Two proposed lower bounds for Gd³⁶⁺

In atomic units and in the continuum, 28 electrons around a fixed charge 64 have H = Σ (pᵢ²/2 − 64/rᵢ) + Σ 1/rᵢⱼ, with 378 pairs. E is the lowest energy.
Test these claims.
(a) The shells hold 2, 8, 18. Each electron is screened by those in lower shells and by half of the others in its own, so E ≥ −2·63.5²/2 − 8·58.5²/8 − 18·45.5²/18.
(b) 1/rᵢⱼ ≥ 1/(rᵢ + rⱼ) ≥ (1/rᵢ + 1/rⱼ)/4 reduces the nuclear charge by 27/4, and filling shells gives E ≥ −57.25²·(2 + 8/4 + 18/9)/2.

Final and intermediate bounds are rounded outwards (lower ones down, upper ones up) unless marked otherwise. The gap comes from the printed bounds.

1. A trial state. For this bound, take the filling 1s² 2p⁶ 2s² 3d¹⁰ 3s² 3p⁶, which needn't be the atom's own. Average over determinants and drop exchange. By Newton's theorem each pair repels by at most ⟨1/r⟩ of its later member, so each subshell sees a point charge Z* and can be hydrogenic. Within a nodeless one there is a further factor 1 − C(4n, 2n)/16ⁿ, at most 5/8 for 1s, 0.73 for 2p and 0.78 for 3d. Some combination of hydrogenic 2p and 3p is orthogonal to the 2p already chosen, and serves as 3p with energy at most −Z*²/18; likewise for 2s and 3s.
1s²: Z* = 64 − 5/16 = 63.6875, energy −2·63.6875²/2 ≤ −4056
2p⁶: Z* = 64 − 2 − 2.5·0.73 = 60.175, energy −6·60.175²/8 ≤ −2715
2s²: Z* = 64 − 8 − 0.5 = 55.5, energy −2·55.5²/8 ≤ −770
3d¹⁰: Z* = 64 − 10 − 4.5·0.78 = 50.49, energy −10·50.49²/18 ≤ −1416
3s²: Z* = 64 − 20 − 0.5 = 43.5, energy −2·43.5²/18 ≤ −210
3p⁶: Z* = 64 − 22 − 2.5 = 39.5, energy −6·39.5²/18 ≤ −520
The sum gives E ≤ −9687.

2. A bound that holds. Without repulsion the levels −2048/n² fill as 2, 8, 18, so E ≥ −2048·(2 + 8/4 + 18/9) = −12288.

3. The claims.
(a) comes to −9525 (rounded down), and is false: the trial state lies at least 162 below it. Newton's theorem makes that the most screening, not the least, so the number is an upper bound.
(b) comes to about −9833, which the bounds here don't decide, though a numerical estimate of E, −10066 (uncertified), is below it. The argument fails. The second inequality is reversed: at the radii 1/64 and 9/64 its sides are 6.40 and 17.8.

Result: −12288 ≤ E ≤ −9687. The gap is 26.9% of the trial state's total binding, 9687.